Bounding an observable with 2-RDM conditions: 7 electrons in 6 orbitals of C₅⁺ as a flat ring with equal angles and spacing 1.40 Å

C₅⁺, as a flat ring with equal angles and spacing 1.40 Å. We keep 7 electrons in 6 delocalized ROHF/6-31G* orbitals of the quartet, named by their main parts, and freeze the other 22. Filled in the mean field: 1 = π(C1–C2) + π(C3–C4), 2 = π(C1–C2) − π(C3–C4). Half filled: 3 = sp(C2) + sp(C3), 4 = p(C2) + p(C3) − p(C5), 5 = sp(C2) − sp(C3). Empty: 6 = π*(C1–C5–C4).

H = Σ h_pq E_pq + ½ Σ (pq|rs)(E_pq E_rs − δ_qr E_ps), where E_pq = a_p†a_q + b_p†b_q, and a and b annihilate up and down electrons. Our bounds are for this finite model, defined by these rounded integrals, with h_pq = h_qp, (pq|rs) = (qp|rs) = (rs|pq) and all others zero. All energies are in millihartree.
h11 = −2611, h22 = −2440, h33 = −2537, h44 = −2492, h55 = −2477, h66 = −2069, h14 = −145, h16 = 2, h46 = 84
(11|11) = 357, (11|22) = 349, (11|33) = 293, (11|44) = 327, (11|55) = 277, (11|66) = 366, (22|22) = 368, (22|33) = 290, (22|44) = 307, (22|55) = 283, (22|66) = 343, (33|33) = 429, (33|44) = 355, (33|55) = 442, (33|66) = 266, (44|44) = 372, (44|55) = 351, (44|66) = 321, (55|55) = 481, (55|66) = 241, (66|66) = 434
(12|12) = 105, (13|13) = 5, (14|14) = 76, (15|15) = 6, (16|16) = 60, (23|23) = 4, (24|24) = 24, (25|25) = 7, (26|26) = 68, (34|34) = 14, (35|35) = 165, (36|36) = 4, (45|45) = 18, (46|46) = 65, (56|56) = 5
(11|14) = −21, (11|16) = 4, (11|46) = 14, (22|14) = −6, (22|16) = 41, (22|46) = −15, (33|14) = 64, (33|16) = −13, (33|35) = 1, (33|46) = −41, (44|14) = 33, (44|16) = −29, (44|46) = −10, (55|14) = 80, (55|16) = −5, (55|35) = −1, (55|46) = −57, (66|14) = −69, (66|16) = −22, (66|46) = 64
(12|24) = −1, (12|26) = 74, (12|35) = 53, (13|25) = 4, (13|34) = 6, (13|36) = −3, (14|16) = 11, (14|46) = −59, (15|23) = 4, (15|45) = 8, (15|56) = −2, (16|46) = −39, (23|45) = 7, (23|56) = −2, (24|26) = −16, (24|35) = 36, (25|34) = 7, (25|36) = −2, (26|35) = 12, (34|36) = −4, (45|56) = −7

We want two-sided bounds on A = E41, the one-electron density matrix element between orbital 1 and orbital 4, in the lowest quartet. Which conditions matter for it? The variational 2-RDM (two-electron reduced density matrix) lower bound, or bootstrap, is a semidefinite program. Its unknowns are the one- and two-body moments (expectation values), and it minimizes ⟨H⟩ under conditions that the true state meets. The moments that it finds, the minimizer, need not be those of any state. They can be taken real, and averaged over spin rotations and the changes of orbitals' signs that leave H unchanged. For an open shell, averaging over rotations makes the program smaller but the bound weaker. We start with the sum rules ⟨N⟩ = 7, ⟨E_pq N⟩ = 7⟨E_pq⟩ and ⟨S²⟩ = 15/4, and with ⟨O†O⟩ ≥ 0 for every O that removes two electrons (the P condition), adds two (Q) or moves one (G). To bound A, we minimize ⟨A⟩ or ⟨−A⟩ instead, with the ceiling ⟨H⟩ ≤ −11335.35, which is just above the energy of CI in the configurations 221110, 121111, 201112, 201211, 021112, 221011, 121012 and 121210. We build several such CI states with the help of the exact eigenvector, and pick one with a small error. At each step we try further conditions, going on to larger ones, up to a limit, if none gains much. We shortlist them by their results, and from that list keep the cheapest that narrows the range at least three quarters as much as the best. Tables also give the gain in the energy bound.

For orbital 1, say, α1 = a1†a1, β1 = b1†b1, α1′ = 1 − α1, n1 = E11, m1 = 2 − n1, q1 = n1 − 1, S1 is its spin, and z1 and s1 project on zero and single occupation. A configuration lists the number of electrons in each orbital. We compare with a trial state, here the lowest quartet eigenvector, at −11336.003. Its main configurations, with their weights rounded down, are 221110 96.2%, 121111 1.8%, 201112 0.65%, 201211 0.33%, 021112 0.33%, 221011 0.29%. Numbers are computed in floating point unless they are called proved. Proved bounds are rounded outwards. Unproved energies and gains can be off by 1 in their last digit, as we round them so that they add up. Working uses the printed numbers, an expectation value given without working uses the unrounded moments, and a 0 may be a small number rounded.

The trial state has ⟨A⟩ = 0.0449. Adding λA to H, made Hermitian, would change its energy by λ⟨A⟩ − ½χλ² to second order, with χ = 2.17 per hartree. So actual states with a small extra energy g can shift ⟨A⟩ by about √(2χg). P, Q and G bound the energy by −11345.538, which is g = 10.188 below the ceiling, and that suggests a range of ±0.2103. Diagonalizing H + λA for all λ shows that actual quartet states within that g shift it by −0.2080 and +0.2038 at most.

Step 1. The range is −0.1425 to 0.2423, a width of 0.3848. We always look at the end that is further from the trial state's value. Here that is the upper end, the minimizer of ⟨−A⟩. We show a few of the moments, rounded, in units of 10⁻⁴. We mostly pick ones that differ a lot from the trial state's, or that A or a test below depends on.
moment | meaning | trial state | minimizer
q4 | excess electrons in orbital 4 | 5 | 647
s4 | orbital 4 singly occupied | 9906 | 9056
z2 | orbital 2 empty | 101 | 303
S2·S3 | spin correlation of orbital 2 and orbital 3 | 0 | 135
E41 | an electron from orbital 1 to orbital 4 | 449 | 2423
E61 | an electron from orbital 1 to π*(C1–C5–C4) | −227 | −477
E64m1 | an electron from orbital 4 to π*(C1–C5–C4), times holes in orbital 1 | 128 | 550
Against the trial state, the minimizer changes the terms of H that move no electrons by +36.58. Among the others, it saves most on moving an electron from orbital 1 to π*(C1–C5–C4) (−8.87), then a pair from orbital 2 to π*(C1–C5–C4) (−6.01), then an electron from orbital 1 to orbital 4 (−5.13).

In the first two steps we search separately for broken equations ⟨[H, E_pq]⟩ = 0, and may reserve a numbered test for one of them, even if other kinds of test promise more. To find the other numbered tests, we scan thousands of simple inequalities at the minimizer, and pick a few that it breaks, favouring short ones with a large estimated gain.

(1) An eigenstate's energy doesn't change to first order when orbital 4 is rotated into orbital 1, so ⟨[H, E14]⟩ = 0. We write out the commutator's largest terms, with the moments as plain numbers, and add the others last.
⟨[H, E14]⟩ = ⟨−374 E41 + 40 − 33 s4 + 107 E41n4 + 147 E64m4 + 74 E42E62 + 35 E41E64 + …⟩ = −374(0.2423) + 40 − 33(0.9056) + 107(0.2087) + 147(0.1116) + 74(0.1273) + 35(0.2677) + (−23.29) ≈ −46.27, which is impossible.

(2) While orbital 2 holds one electron, the other orbitals have spin 1 or 2, to make 3/2 in all. Then S2·S = ½(S² + S2² − (S − S2)²) is 5/4 or −¾. So S2·S ≤ (5/4) s2.
⟨S2·S⟩ = ⟨¾ s2 + S1·S2 + S2·S3 + S2·S4 + S2·S5 + S2·S6⟩ = ¾(81) + 56 + 135 + 52 + 123 + 16 ≈ 443
⟨(5/4) s2 − S2·S⟩ = (5/4)(81) − 443 ≈ −342, which is impossible. The trial state gives 0.

(3) The spin of orbital 3 can couple to orbital 2 only while that holds one electron, and S2·S3 is −¾ in a singlet and ¼ in a triplet. So S2·S3 ≤ ¼ s2.
⟨¼ s2 − S2·S3⟩ = ¼(81) − 135 ≈ −115, which is impossible. The trial state gives 0.5.

Erdahl's T1 condition is ⟨O†O + OO†⟩ ≥ 0 for any sum O of products of three annihilators. The three-body terms cancel. T2 is like T1, but for products of a creator followed by two annihilators. Braces limit O to some orbitals. We can ask that a few orbitals have a positive reduced density matrix, with only the electron numbers and spins that the other orbitals can complete. Its higher moments are new unknowns, shared with any other condition on those orbitals. The Brillouin conditions are ⟨[H, E_pq]⟩ = 0, which holds in any eigenstate.
A condition's cost is its number of Lagrange multipliers: one for an equation or inequality, and r(r + 1)/2 for each spin block with r rows, which makes 2034 for P, Q and G.
To search for good orbitals for a type of condition, we estimate the gains of many choices for the end that we look at, solve with up to three of the most promising, and list the best for that end. Other candidates may just take the orbitals of a numbered test. In all we solve with 15 conditions, and list 9.
condition | cost | energy gain | least ⟨A⟩ | greatest ⟨A⟩ | width
(1) alone | 1 | 0.000 | −0.0563 | 0.1722 | 0.2285
(2) alone | 1 | 1.566 | −0.1358 | 0.2261 | 0.3619
(2) for every choice of orbitals | 6 | 2.648 | −0.1259 | 0.2173 | 0.3432
density matrix of {2,3} | 14 | 0.304 | −0.1421 | 0.2382 | 0.3803
Brillouin conditions | 15 | 0.000 | −0.0457 | 0.1444 | 0.1901
(3) for every choice of orbitals | 30 | 1.470 | −0.1351 | 0.2282 | 0.3633
T1 on {2,4,6} | 37 | 0.258 | −0.1415 | 0.2412 | 0.3827
T2 on {2,5} | 39 | 0.211 | −0.1421 | 0.2382 | 0.3803
density matrix of {1,4,6} | 76 | 5.564 | −0.0857 | 0.1902 | 0.2759
The Brillouin conditions close 0% of the energy gap, but 51% of the range. We keep (1) alone.

Step 2. We look at the upper end, the minimizer of ⟨−A⟩.
moment | meaning | trial state | minimizer
m2 | holes in orbital 2 | 205 | 828
s4 | orbital 4 singly occupied | 9906 | 8950
m2n6 | holes in orbital 2 times electrons in π*(C1–C5–C4) | 340 | 1166
E41 | an electron from orbital 1 to orbital 4 | 449 | 1722
E64 | an electron from orbital 4 to π*(C1–C5–C4) | 597 | 2075

(4) An eigenstate's energy doesn't change to first order when π*(C1–C5–C4) is rotated into orbital 4, so ⟨[H, E46]⟩ = 0.
⟨[H, E46]⟩ = ⟨−425 E64 + 141 E41E64 + 147 E41n4 + 15.5 + 79 E64m4 − 10 s4 − 44 E42E62 + …⟩ = −425(0.2075) + 141(0.2481) + 147(0.1166) + 15.5 + 79(0.1916) − 10(0.895) − 44(0.1567) + (−19.38) ≈ −40.65, which is impossible.

(5) X = α4 + α6 − α1′ − β2′ takes integer values, so X(X − 1) ≥ 0.
⟨½X(X − 1)⟩ = ⟨α1′ + β2′ + α1′β2′ − α1′α4 − α1′α6 − β2′α4 − β2′α6 + α4α6⟩ = 315 + 414 + 47 − 292 − 152 − 329 − 297 + 160 = −134, which is impossible. The trial state gives 1.6.

T2′ extends T2 by letting each of its two squares add its own single annihilators, on any of the same orbitals, to O. Three sets in braces give the orbitals for each of O's three factors. Doublet or quartet limits O to that spin.
We solve with 13 conditions, and list 7.
condition | cost | energy gain | least ⟨A⟩ | greatest ⟨A⟩ | width
(4) alone | 1 | 0.000 | −0.0458 | 0.1445 | 0.1903
(5) alone | 1 | 0.968 | −0.0539 | 0.1662 | 0.2201
Brillouin conditions | 15 | 0.000 | −0.0457 | 0.1444 | 0.1901
T1 on {2,4,6} | 37 | 0.258 | −0.0554 | 0.1707 | 0.2261
doublet T2 on {3,5}†{2}{2,4,6} | 55 | 0.816 | −0.0556 | 0.1576 | 0.2132
T2′ on {2,5} | 81 | 0.212 | −0.0563 | 0.1684 | 0.2247
density matrices of {1,4,6} and {4,5,6} | 152 | 5.772 | −0.0282 | 0.1350 | 0.1632
We keep the density matrices of {1,4,6} and {4,5,6}.

Step 3. We look at the upper end, the minimizer of ⟨−A⟩.
moment | meaning | trial state | minimizer
n6 | electrons in π*(C1–C5–C4) | 484 | 969
s4 | orbital 4 singly occupied | 9906 | 9424
q3n6 | excess electrons in orbital 3 times electrons in π*(C1–C5–C4) | 0 | 242
E41 | an electron from orbital 1 to orbital 4 | 449 | 1350
E61 | an electron from orbital 1 to π*(C1–C5–C4) | −227 | −217

(6) X = α3 + β3 − α6 takes integer values, so X(X − 1) ≥ 0.
⟨½X(X − 1)⟩ = ⟨α6 + α3β3 − α3α6 − β3α6⟩ = 484 + 83 − 333 − 272 = −38, which is impossible. The trial state gives 1.

(7) An orbital that is empty or doubly occupied acts as a spin ½ (Anderson's pseudospin), which adding a pair flips. W = ¼[(n3 − 1)(n6 − 1) + (E36² + E63²)] is a product of the pseudospins of orbital 3 and π*(C1–C5–C4). It is ¼ or −¾ if neither is singly occupied, and otherwise 0. So W ≤ ¼(1 − s3).
⟨¼(1 − s3) − W⟩ = ⟨¼ + ¼ q3 − ¼ s3 − ¼ q3n6 − ½ E63²⟩ = 2500 + ¼(82) − ¼(9917) − ¼(242) − ½(5) = −21.75, which is impossible. The trial state gives 0.5.

The stability condition is ⟨[O†, [H, O]]⟩ ≥ 0 for every combination O of the E_pq, which keeps N and S and so can't lower the energy.
We solve with 15 conditions, and list 9.
condition | cost | energy gain | least ⟨A⟩ | greatest ⟨A⟩ | width
(6) alone | 1 | 0.006 | −0.0282 | 0.1345 | 0.1627
Brillouin conditions | 15 | 0.000 | −0.0161 | 0.1068 | 0.1229
(6) for every choice of orbitals | 30 | 0.006 | −0.0282 | 0.1345 | 0.1627
(7) for every choice of orbitals | 30 | 0.010 | −0.0281 | 0.1347 | 0.1628
T2 on {3,6} | 39 | 0.006 | −0.0282 | 0.1345 | 0.1627
density matrix of {1,3,6} | 76 | 0.208 | −0.0272 | 0.1323 | 0.1595
T1 on {1,2,4,6} | 220 | 1.482 | −0.0125 | 0.1182 | 0.1307
quartet T2 on {1,2,4,6} | 300 | 0.076 | −0.0240 | 0.1346 | 0.1586
stability condition | 666 | 0.000 | −0.0282 | 0.1350 | 0.1632
We keep the Brillouin conditions.

Step 4. We look at the upper end, the minimizer of ⟨−A⟩.
moment | meaning | trial state | minimizer
m2 | holes in orbital 2 | 205 | 766
m2n6 | holes in orbital 2 times electrons in π*(C1–C5–C4) | 340 | 1074
S2·S5 | spin correlation of orbital 2 and orbital 5 | 0 | 131
E41 | an electron from orbital 1 to orbital 4 | 449 | 1068
E61 | an electron from orbital 1 to π*(C1–C5–C4) | −227 | −223

(8) The spin of orbital 5 can couple to orbital 2 only while that holds one electron. So S2·S5 ≤ ¼ s2.
⟨¼ s2 − S2·S5⟩ = ¼(132) − 131 = −98, which is impossible. The trial state gives 0.5.

(9) This tests the amplitude for moving an electron from orbital 1 to π*(C1–C5–C4) with the T1 operators u = a2a4b6, v = a1a2b4 and w = b1a2a4, writing (u,v) for ⟨u†v + vu†⟩.
(u,u) = ⟨α2α4β6 + α2′α4′β6′⟩ = ⟨α2′ − α2′α4 − α2′β6 + α4β6⟩ = 383 − 298 − 278 + 260 = 67
(v,v) = ⟨α1α2β4 + α1′α2′β4′⟩ = ⟨β4 + α1′α2′ − α1′β4 − α2′β4⟩ = 5154 + 70 − 73 − 277 = 4874
(w,w) = ⟨β1α2α4 + β1′α2′α4′⟩ = ⟨α4 + β1′α2′ − β1′α4 − α2′α4⟩ = 5154 + 47 − 73 − 298 = 4830
(u,v) = ⟨−a4†b6†b4a1⟩ = −710
(u,w) = ⟨−b6†b1α2′ + b6†b1α4⟩ = −16 + 301 = 285
(v,w) = ⟨−a1†b4†b1a4⟩ = −127
For O = 14u + 2v − w, (O,O) = 196(67) + 4(4874) + 4830 + 56(−710) − 28(285) − 4(−127) = −9774, which is impossible. The trial state gives 4320.

We solve with 23 conditions, and list 10. From a long list like this one we also drop some at random, but never the best of all for that end.
condition | cost | energy gain | least ⟨A⟩ | greatest ⟨A⟩ | width
(9) alone | 1 | 0.000 | −0.0161 | 0.1054 | 0.1215
(8) alone | 1 | 0.000 | −0.0161 | 0.1057 | 0.1218
(9) with any coefficients | 6 | 0.000 | −0.0161 | 0.1053 | 0.1214
T1 on {3,5}{3,5}{1,2,4,6} | 146 | 0.600 | −0.0109 | 0.0957 | 0.1066
quartet T1 | 210 | 0.000 | −0.0158 | 0.1063 | 0.1221
T2 on {2,4,6}†{3,5}{2,3,5} | 345 | 0.213 | −0.0153 | 0.1010 | 0.1163
density matrix of {1,2,4,6} | 372 | 2.202 | 0.0103 | 0.0875 | 0.0772
T2′ on {3,4,6} | 606 | 0.014 | −0.0160 | 0.1050 | 0.1210
T1 on {1,2,4,5,6} | 875 | 1.494 | 0.0024 | 0.0938 | 0.0914
all of T1 | 2695 | 2.141 | 0.0075 | 0.0836 | 0.0761
We keep the density matrix of {1,2,4,6}.

Step 5. We look at the upper end, the minimizer of ⟨−A⟩.
moment | meaning | trial state | minimizer
m2 | holes in orbital 2 | 205 | 515
S2·S5 | spin correlation of orbital 2 and orbital 5 | 0 | 88
S3·S6 | spin correlation of orbital 3 and π*(C1–C5–C4) | 47 | 124
E41 | an electron from orbital 1 to orbital 4 | 449 | 875
E62² | a pair from orbital 2 to π*(C1–C5–C4) | −1594 | −2179

(10) Let T = S3 + S5, the spin of orbitals 3 and 5, and R = S − T. They must couple to spin 3/2, so T·S = ½(S² + T² − R²) is 0 if T² = 0, and otherwise has these ranges: T² = ¾, −¾ to 5/4; T² = 2, −3/2 to 5/2. So 1 + 2 T² − 2 T·S ≥ 0.
⟨T·R⟩ = ⟨S1·S3 + S2·S3 + S3·S4 + S3·S6 + S1·S5 + S2·S5 + S4·S5 + S5·S6⟩ = 17 + (−34) + 2437 + 124 + 21 + 88 + 2380 + 57 = 5090
With T·S = T² + T·R, ⟨1 + 2 T² − 2 T·S⟩ = ⟨1 − 2 T·R⟩ = 10000 − 2(5090) = −180, which is impossible. The trial state gives 9.7.

We solve with 18 conditions, and list 10.
condition | cost | energy gain | least ⟨A⟩ | greatest ⟨A⟩ | width
(10) for every choice of orbitals | 15 | 0.213 | 0.0125 | 0.0859 | 0.0734
T1 on {1,2,3,5} | 220 | 0.322 | 0.0117 | 0.0825 | 0.0708
T1 on {2,5}{3,4}{1,3,6} | 308 | 0.161 | 0.0111 | 0.0850 | 0.0739
density matrix of {1,3,4,6} | 372 | 0.283 | 0.0130 | 0.0844 | 0.0714
T1 on {1,3}{1,2,5}{3,5,6} | 396 | 0.295 | 0.0115 | 0.0828 | 0.0713
stability condition | 666 | 0.000 | 0.0103 | 0.0875 | 0.0772
T2′ on {1,2}†{2,3,5}{3,4,5} | 819 | 0.522 | 0.0132 | 0.0801 | 0.0669
T1 on {1,2,3,5,6} | 875 | 0.382 | 0.0121 | 0.0811 | 0.0690
T2′ on {2,4,6}†{2,3,5}{4,5,6} | 2191 | 0.232 | 0.0116 | 0.0842 | 0.0726
all of T1 | 2695 | 1.037 | 0.0177 | 0.0735 | 0.0558
We keep all of T1.

For comparison, we add whole conditions to P, Q and G in place of ours.
condition | cost | energy gap | width | width with the Brillouin conditions too
all of T1 | 2695 | 2.889 | 0.2397 | 0.0941
all of T2′ | 30201 | 0.056 | 0.1108 | 0.0430

For the member of the multiplet with Sz = S, which S₊ annihilates, instead of the average over rotations, P, Q and G alone would cost 5772 and leave an energy gap of 0.002.

For the conditions that we kept, the Lagrange multipliers write A and −A as constants plus terms with nonnegative expectation values (sum-of-squares certificates, too long to print). Rounding them and the trial state, checking in exact arithmetic and rounding the result outwards proves 0.0177 ≤ ⟨A⟩ ≤ 0.0736.